Free energy of the Ising antiferromagnet on the square–octagon lattice

The infinite square–octagon lattice has sites A, B, C and D in each cell (x,y). The bonds are A–B, A–C, A–D(0,−1), B–C(−1,0), B–D, C–D and their translates, where a bare letter means cell 0. Each site has a spin + or −, and δᵢⱼ is 1 for equal spins and 0 otherwise. The Boltzmann weight has a factor (1/3)^δᵢⱼ for each bond. Up to a shift of the energy's zero, that is H = −ΣJσᵢσⱼ with βJ = −0.549. Z sums these weights on a box of N sites with free boundaries. Bound p = lim (ln Z)/N, which is −βf per site.

Bounds are rounded outwards (lower ones down, upper ones up). Gaps and percentages come from the printed numbers.

Label sublattices by x + y mod 2, and give the states +, − independent probabilities (18/19, 1/19) on A₀, B₁, C₁ and D₀; (1/19, 18/19) on A₁, B₀, C₀ and D₁. By Gibbs–Bogoliubov, p is at least any state's entropy plus its mean log weight, here 0.2062 + 0.1496 ln(1/3), so p ≥ 0.0418.

Order the sites by y, then x, then letter, and write the weight as a product of one factor W per site, which depends on that site and on a few earlier ones, its shield. Summing over the last site turns its W into a number R(shield), and so on backwards, so each site multiplies Z by between min R and max R. Moving a positive factor from some sites in one W to their translates in another leaves p unchanged, and can make R more even. Each site is numbered 0, and its shield 1, 2, … is the first k of its list, but always includes those before the semicolon, with which it interacts.
A: D(0,−1); C(−1,0), D(1,−1), D(−1,0), D(2,−1), D(3,−1), D(−2,0), D(4,−1), D(−3,0), D(5,−1)
B: A, C(−1,0); D(1,−1), D(−1,0), D(2,−1), D(−2,0), D(3,−1), D(−3,0), D(4,−1), D(−4,0)
C: A; B, D(1,−1), D(2,−1), D(−1,0), D(3,−1), D(−2,0), D(4,−1), D(−3,0), D(5,−1)
D: C, B; D(−1,0), D(−2,0), D(1,−1), D(2,−1), D(−3,0), D(3,−1), D(−4,0), D(4,−1)
Shield states are listed up to reversing all spins.

With nothing moved, only the sites that interact with site 0 matter.
A: W = (1/3)^δ₀₁, and R = 1/3 + 1 = 4/3 always.
B: W = (1/3)^(δ₀₁ + δ₀₂), so R(++) = 1/9 + 1 = 10/9, R(+−) = 2×1/3 = 2/3.
C: W = (1/3)^δ₀₁, and R = 1/3 + 1 = 4/3 always.
D: W = (1/3)^(δ₀₁ + δ₀₂), so R(++) = 1/9 + 1 = 10/9, R(+−) = 2×1/3 = 2/3.
Hence 4/3 × 2/3 × 4/3 × 2/3 ≤ e^(4p) ≤ 4/3 × 10/9 × 4/3 × 10/9, and −0.059 ≤ p ≤ 0.197.

At k = 2, move factors from 1,2 of B to 0,2 of A; 1,2 of C to 1,0 of B and 1,2 of D to 0,2 of C.
A: W = (1/3)^δ₀₁ · (9/5)^δ₀₂, so R(++) = 3/5 + 1 = 8/5, R(+−) = 1/3 + 9/5 = 32/15.
B: W = (1/3)^(δ₀₁ + δ₀₂) · (5/9)^δ₁₂ · (7/9)^δ₀₁, so R(++) = 35/729 + 5/9 = 440/729, R(+−) = 7/27 + 1/3 = 16/27.
C: W = (1/3)^δ₀₁ · (9/7)^δ₁₂ · (5/3)^δ₀₂, and R = 5/7 + 9/7 = 2 always.
D: W = (1/3)^(δ₀₁ + δ₀₂) · (3/5)^δ₁₂, and R = 1/15 + 3/5 = 2/3 always.
Hence 8/5 × 16/27 × 2 × 2/3 ≤ e^(4p) ≤ 32/15 × 440/729 × 2 × 2/3, and 0.058 ≤ p ≤ 0.136.

At k = 3, move factors from 1,2 of A to 3,0 of C; 1,3 of A to 3,0 of D; 1,2 of B to 0,2 of A; 1,3 of C to 0,3 of A; 1,2 of C to 1,0 of B; 2,3 of C to 0,3 of B and 1,2 of D to 0,2 of C.
A: W = (1/3)^δ₀₁ · (13/10)^δ₁₂ · (31/30)^δ₁₃ · (9/5)^δ₀₂ · (17/15)^δ₀₃, so R(+++) = 0.9135 + 1.3433 ≈ 2.257, R(++−) = 0.780 + 1.473 = 2.253, R(+−+) = 0.390 + 1.860 = 2.250, R(+−−) = 0.333 + 2.040 = 2.373.
B: W = (1/3)^(δ₀₁ + δ₀₂) · (5/9)^δ₁₂ · (11/14)^δ₀₁ · (20/21)^δ₀₃, so R(+++) = 0.046191 + 0.555556 ≈ 0.6017, R(++−) = 0.0485 + 0.5291 = 0.5776, R(+−+) = 0.24943 + 0.33333 ≈ 0.5828, R(+−−) = 0.2619 + 0.3175 = 0.5794.
C: W = (1/3)^δ₀₁ · (10/13)^δ₀₃ · (15/17)^δ₁₃ · (14/11)^δ₁₂ · (21/20)^δ₂₃ · (18/11)^δ₀₂, so R(+++) = 0.495 + 1.179 = 1.674, R(++−) = 0.694 + 0.979 = 1.673, R(+−+) = 0.226 + 1.444 = 1.670, R(+−−) = 0.350 + 1.322 = 1.672.
D: W = (1/3)^(δ₀₁ + δ₀₂) · (30/31)^δ₀₃ · (11/18)^δ₁₂, so R(+++) = 0.0657 + 0.6111 = 0.6768, R(++−) = 0.0679 + 0.5914 = 0.6593, R(+−+) = R(+−−) = 0.3226 + 0.3333 = 0.6559.
Hence, rounding outwards, 2.250 × 0.5776 × 1.670 × 0.6559 ≤ e^(4p) ≤ 2.374 × 0.6018 × 1.674 × 0.6769, and 0.088 ≤ p ≤ 0.121.

Next, arbitrary moved factors are optimized for each side separately, the lower one by a local search. The upper bound is then the Markov entropy decomposition, which replaces the entropy per site by that of a site given its shield. Gaps are relative to Δ = p + 0.1308, the gain over uniformly random states, which is 0.233 at the midpoint of the best bounds.
k | shield states | p ≥ | p ≤ | gap/Δ | time
1 | 6 | −0.059 | 0.197 | 110% | 0.07 s
2 | 8 | 0.060 | 0.135 | 32% | 0.09 s
3 | 16 | 0.091 | 0.112 | 9.0% | 0.08 s
4 | 32 | 0.095 | 0.111 | 6.9% | 0.08 s
6 | 128 | 0.1004 | 0.1041 | 1.6% | 0.1 s
8 | 512 | 0.10172 | 0.10272 | 0.43% | 0.6 s
10 | 2,048 | 0.10206 | 0.10238 | 0.14% | 12 s

The table's lower bounds first beat the product state's at k = 2. The Bethe approximation, 0.0849, lies 7.4% of Δ below the best lower bound. At k = 8, the upper bound is 0.197 with nothing moved, no better with one-site factors, 0.10304 with pairs, no better with triples and 0.10272 with four-site factors, as with all factors.

The local distribution that attains the k = 10 upper bound has, uncertified, ⟨δᵢⱼ⟩ = 0.209, against 0.100 in the product state. With the weight (1/3)^(δᵢⱼ) changed to w^(δᵢⱼ), w = 20/63 gives p ≤ 0.08763 and w = 7/20 gives p ≤ 0.11824. As p is convex in ln w, with slope (3/2)⟨δᵢⱼ⟩, chords to p ≥ 0.10206 prove 0.197 ≤ ⟨δᵢⱼ⟩ ≤ 0.222, averaged over bonds. For the entropy s = p − (3/2)⟨δᵢⱼ⟩ ln(1/3) that means 0.426 ≤ s ≤ 0.469, out of ln 2 = 0.693.